Weighted clusters for the spin-1/2 Heisenberg model on the bond-decorated CdSO₄ net, J = (1, 1)

Spins 1/2 sit on the infinite CdSO₄ net with an extra site on every bond. Its 3D cell has six sites (A1, A2, B1, B2, C1, C2), and B1(−1,0,0) is B1 shifted by (−1,0,0) cells. Each cell's eight bonds form two symmetry classes:
class 1, J₁ = 1: A1–B1, A1–B1(−1,0,0), A2–B2, A2–B2(0,1,0) (making chains)
class 2, J₂ = 1: A1–C1, A1–C2, A2–C1, A2–C2(0,0,−1) (making chains)
H = Σ J Sᵢ·Sⱼ counts each bond once, with ħ = 1. Bound the ground-state energy per site, e.

Bounds are rounded outwards (lower ones down, upper ones up), and a tiny safety margin can shift even round values. Unless stated otherwise, gaps and percentages come from the printed numbers.

Let c₁, c₂ be the means of ⟨S·S⟩ over each class. Then e = (2/3)c₁ + (2/3)c₂. Adding angular momenta shows 2c₁ + 2c₂ ≥ −3/2 on a four-arm star (A1, B1, C1, C2, B1(−1,0,0)). Multiplying by 1/3 gives e ≥ −0.5000.

Any state bounds e from above. These repeat a unit along the given cell vectors, perhaps with commuting or disjoint gates on top, so that interval arithmetic can evaluate them on the infinite lattice.
optimized unit | repeated by | e ≤
six unentangled spins | (1,0,0) (0,1,0) (0,0,1) | −0.3333
six spins with 8 commuting gates exp(−iθSᶻSᶻ), one a bond, in local axes | (1,0,0) (0,1,0) (0,0,1) | −0.4619
one 12-site cluster | (1,1,0) (1,−1,0) (0,0,1) | −0.4354
one 12-site cluster joined by three 4-site gates | (1,0,0) (0,2,0) (0,0,1) | −0.4729

For Anderson's cluster bound, spread one cell's total couplings, 4 for c₁ and 4 for c₂, over the matching terms in a cluster, to make an operator W. Averaged over its symmetry copies, ⟨W⟩ = 6e in the ground state, so e ≥ λ/6 for its lowest eigenvalue λ. The weights can be tuned, and other terms added with weights that cancel over equivalent places, since neither changes that average. These are six of 45 clusters tried with tuned weights, each the best trade-off of bound and simplicity in its size range, except V, picked as a weaker contrast:
I, A1 with its four neighbours: A1, B1, B1(−1,0,0), C1, C2
II, B1 with its two neighbours and five further sites: B1, A1, A1(1,0,0), B1(−1,0,0), C1, C2, C1(1,0,0), C2(1,0,0)
III, C1 with its two neighbours and eight further sites: C1, A1, A2, C2(0,0,−1), B1, B1(−1,0,0), C2, B2, B2(0,1,0), A1(1,0,0), A1(−1,0,0)
IV, C1 with its two neighbours and ten further sites: C1, A1, A2, C2, C2(0,0,−1), B1, B2, B1(−1,0,0), B2(0,1,0), A1(1,0,0), A1(−1,0,0), A2(0,1,0), A2(0,−1,0)
V, A1 with its four neighbours and eight further sites: A1, B1, B1(−1,0,0), C1, C2, A1(1,0,0), A1(−1,0,0), A2, A2(0,0,1), C1(1,0,0), C1(−1,0,0), C2(1,0,0), C2(−1,0,0)
VI, A1 with its four neighbours and eleven further sites: A1, B1(−1,0,0), B1, C1, C2, A1(−1,0,0), A1(1,0,0), A2, A2(0,0,1), B1(−2,0,0), C1(−1,0,0), C2(−1,0,0), B2, B2(0,1,0), B2(0,0,1), B2(0,1,1)

The table has certified lower bounds on e, with the number of free weights in brackets. The gap is from a row's best bound to the best trial state's energy, relative to that energy's magnitude, 0.4729.
cluster | sites | bonds by class | equal weights | tuned weights | added pair terms | added four-site terms | gap | seconds
I | 5 | 2+2 | −0.5001 | none free | none free | none free | 5.8% | <0.1
II | 8 | 3+4 | −0.5144 | −0.4986 (3) | −0.4929 (7) | −0.4928 (34) | 4.2% | 0.3
III | 11 | 6+4 | −0.5525 | −0.4928 (5) | −0.4890 (14) | −0.4887 (112) | 3.3% | 33
IV | 13 | 8+4 | −0.5949 | −0.4924 (2) | −0.4889 (4) | −0.4887 (24) | 3.3% | 4
V | 13 | 4+8 | −0.5579 | −0.4962 (3) | −0.4896 (6) | −0.4893 (30) | 3.5% | 7
VI | 16 | 9+6 | −0.5284 | −0.4907 (7) | −0.4802 (25) | not run | 1.5% | 49
On VI, tuned weights close 68% of the gap from −0.5284 and added pair terms 19%.

Number the sites of III from 1 to 11. Each row's terms share its weight evenly.
for | terms | equal weight | mean in a ground state of that W | tuned weight
c₁ | 2–5, 2–6 | 4/3 | −0.174 | 2.2
c₁ | 3–8, 3–9 | 4/3 | −0.320 | 1.7
c₁ | 5–10, 6–11 | 4/3 | −0.708 | 0.1
c₂ | 1–2 | 1 | −0.365 | 1.2
c₂ | 1–3 | 1 | −0.352 | 1
c₂ | 2–7 | 1 | −0.538 | 1
c₂ | 3–4 | 1 | −0.457 | 0.8
Equal weights let c₁ be −0.708 on 5–10 but −0.174 on the equivalent 2–5. Tuning gives these two terms the weights 0.050 and 1.1, and both means become −0.383 in a mixture of the tuned W's lowest states. For total Sᶻ = 1/2, 3/2, 5/2, 7/2, 9/2, W's lowest levels are −2.9570, −2.9570, −2.9342, −2.9009, −0.8268, and no other sector goes below the least of them. With these rounded weights, interval Cholesky factorization proves W ≥ −2.9571, so e ≥ −0.4929. The table's −0.4928 comes from a separate certificate, with the weights tuned to seven decimals.

That optimum still tells apart operators that the lattice makes equivalent. Added terms equalize the sets (a), (b) and (c) in turn, each the best of up to four tried, using five of the nine further free weights.
set | added terms | mean just before its turn | weight
(a) | S·S on 1–5, 1–6 | 0.229 | −1.12
(a) | S·S on 1–8, 1–9 | 0.229 | −0.2
(a) | S·S on 4–8, 4–9 | 0.250 | 0.69
(a) | S·S on 5–7, 6–7 | 0.248 | 0.63
(b) | S·S on 5–6 | 0.246 | −0.43
(b) | S·S on 8–9 | 0.250 | 0.43
(c) | S·S on 1–10, 1–11 | −0.301 | −0.05
(c) | S·S on 7–10, 7–11 | −0.252 | 0.05
The seven earlier weights are now 1.67, 2.13, 0.2, 0.94, 1.29, 0.77, 1. With this rounding, W ≥ −2.9340, so e ≥ −0.4890, a gain of 0.0039. With unrounded weights, the three steps bring 85.7%, 6.6% and 7.7% of the gain.

The best lower bound is the table's entry for VI with added pair terms, whose certificate isn't printed. So −0.4802 ≤ e ≤ −0.4729, which is 0.1396 to 0.1469 below the unentangled state's −0.3333. Quantum Monte Carlo on 1536 sites at temperature 1/40 gives an uncertified −0.4751 ± 0.0001, 70% of the way from the lower bound to the upper.
uncertified mean | optimum of cluster VI | best trial state | difference × coefficient in e
c₁ | −0.3563 | −0.3544 | 0.0013
c₂ | −0.3638 | −0.3551 | 0.0058
The last column adds up to 0.0071, which differs from cluster VI's gap of 0.0073 owing to rounding.

Retuning cluster IV, without added terms, at other values of J₂ gives these bounds, beside its uncertified means:
J₂ | e ≥ | c₁ | c₂
0.25 | −0.3420 | −0.46 | −0.22
0.5 | −0.3841 | −0.44 | −0.28
0.75 | −0.4351 | −0.41 | −0.33
1.25 | −0.5541 | −0.36 | −0.38
1.5 | −0.6189 | −0.33 | −0.40
2 | −0.7552 | −0.29 | −0.42
Used as a trial state at another J₂, the original ground state has energy e + ((2/3)c₂)(J₂ − 1), which can't be below that row's bound. Since e ≤ −0.4729, J₂ = 2 gives c₂ ≥ (−0.7552 + 0.4729)/(2/3) ≥ −0.424 and J₂ = 0.5 gives c₂ ≤ (−0.3841 + 0.4729)/(−1/3) ≤ −0.266.